Quantum free energy of scalar vibrations on the trilayer square lattice with two types of bond at T = 1/2

The infinite trilayer square lattice has sites A, B and C in each cell (r₁,r₂). With a bare letter meaning cell 0, the bonds of type 1 are the translates of A–A(1,0), A–A(0,1), A–B, B–C, C–C(1,0) and C–C(0,1); those of type 2 are the translates of B–B(1,0) and B–B(0,1). Each site has one displacement u, with mass 1. Bonds have energy ½κ(u − u′)², with κ = 2 on type 1 and 1 on type 2. With ħ and Boltzmann's constant 1, bound W, the excess of the quantum over the classical free energy per mode.

Bounds are rounded outwards (lower ones down, upper ones up), and the gaps between them come from the printed numbers. The factor by which the site weights grow is rounded up to a multiple of 1/2.

W is the mean of g = T ln(sinh y/y), y = √x, over the eigenvalues x = ω² of D, the matrix of force constants. As a sum of T ln(1 + x/ν²) over Matsubara frequencies ν, g(x) has derivatives of alternating sign. The absolute entries of D map the site weights (3, 2, 3) to (58, 36, 58), at most 39/2 times as much, so x ≤ 39/2.

Summing the squares in a row of Dᵏ gives the diagonal of D²ᵏ.
At A and C, D²: 10² + 5×2² = 120; D⁴: 120² + 4×40² + 36² + 4×8² + 4×6² + 5×4² = 22576; D⁶: 1592² + 4×692² + 560² + 4×240² + 4×164² + 4×120² + 112² + 4×28² + 8×24² + 4×20² + 4×14² + 4×8² = 5182032.
At B, D²: 8² + 2×2² + 4×1² = 76; D⁴: 76² + 2×36² + 4×16² + 8×6² + 4×2² + 4×1² = 9700; D⁶: 816² + 2×560² + 4×233² + 8×164² + 4×48² + 8×28² + 4×24² + 8×14² + 8×3² + 4×1² = 1744816; D⁸: 9700² + 2×8544² + 4×3456² + 8×3366² + 8×1032² + 4×968² + 8×516² + 4×488² + 8×96² + 16×90² + 4×32² + 8×30² + 4×6² + 8×4² + 4×1² = 394071076.

For k = 0, 1, …, the moments mₖ = ⟨xᵏ⟩ begin 1, 28/3, 316/3, 4000/3, 18284, 797408/3, 12108880/3, 190073408/3. The means of (39/2 − x)xᵏ begin 61/6, 230/3, 2162/3, 7716, 272206/3, 3440576/3.

A Gauss, Radau or Lobatto rule replaces the spectrum by a few weighted nodes with the same moments up to order K, fixing none, one or both ends of x's range as nodes. The others are the roots of a polynomial that is orthogonal under the weight which vanishes at those ends. The rule integrates a Hermite interpolant of g, whose remainder has one sign, so rules with a node at 0 give lower bounds and the others upper bounds.
K = 1: Lobatto gives (61/117) g(0) + (56/117) g(39/2), so W ≥ 0.535.
   Gauss gives g(28/3), so W ≤ 0.622.
K = 2: Radau gives (41/237) g(0) + (196/237) g(79/7), so W ≥ 0.6009.
   Radau gives 0.8501 g(460/61) + (656/4377) g(39/2) ≈ 0.4415 + 0.1677, so W ≤ 0.6092.
K = 3: Lobatto gives (63/611) g(0) + 0.80753 g(47/5) + (352/3939) g(39/2) ≈ 0 + 0.50481 + 0.09997, so W ≥ 0.6047.
   Gauss, from the roots of 41x² − 788x + 3036, gives 0.5323 g(5.332) + 0.467690 g(13.8874) ≈ 0.20472 + 0.40160, so W ≤ 0.6064.
K = 4: Radau, from the roots of 759x² − 16991x + 83327, gives 0.05631 g(0) + 0.6280 g(7.256) + 0.3157044 g(15.12982) ≈ 0 + 0.315586 + 0.290102, so W ≥ 0.60568.
   Radau, from the roots of 1863x² − 29822x + 92828, gives 0.37376 g(4.2311) + 0.577425 g(11.7764) + 0.048817 g(39/2) ≈ 0.11701 + 0.43435 + 0.05461, so W ≤ 0.60597.
K = 5: Lobatto, from the roots of 162449x² − 3140351x + 13169867, gives 0.03974 g(0) + 0.50215 g(6.1508) + 0.425432 g(13.1805) + 0.032682 g(39/2) ≈ 0 + 0.218838 + 0.350402 + 0.036561, so W ≥ 0.605801.
   Gauss, from the roots of 14077x³ − 403588x² + 3245601x − 6550340, gives 0.22264 g(3.0553) + 0.578890 g(9.38264) + 0.1984704 g(16.23209) ≈ 0.051827 + 0.361327 + 0.192710, so W ≤ 0.605864.

Gaps are relative to the last row's midpoint, W ≈ 0.606.
K | W ≥ | W ≤ | gap/W
6 | 0.605833 | 0.605847 | 0.0023%
7 | 0.6058384 | 0.6058415 | 0.00051%
8 | 0.60583992 | 0.60584061 | 0.00011%
9 | 0.60584018 | 0.60584035 | 2.8×10⁻⁵%
These rules and 20 exact moments took 0.05 s. The Wigner–Kirkwood series begins 7/9 − 79/270 + 400/1701 − 653/2700 ≈ 0.4785. At K = 8, knowing only x ≤ 39 gives W ≤ 0.60584100, and having no ceiling W ≤ 0.60584148, which multiply the gap by 1.6 and 2.3.

The derivatives of √x and ln x alternate too, so the K = 9 rules put the zero-point energy per mode at 1.4763 ≤ ⟨ω⟩/2 ≤ 1.4792. For the classical free energy T⟨ln(ω/T)⟩ they give only the upper bound 0.8679, since the lower rule has a node at ω = 0.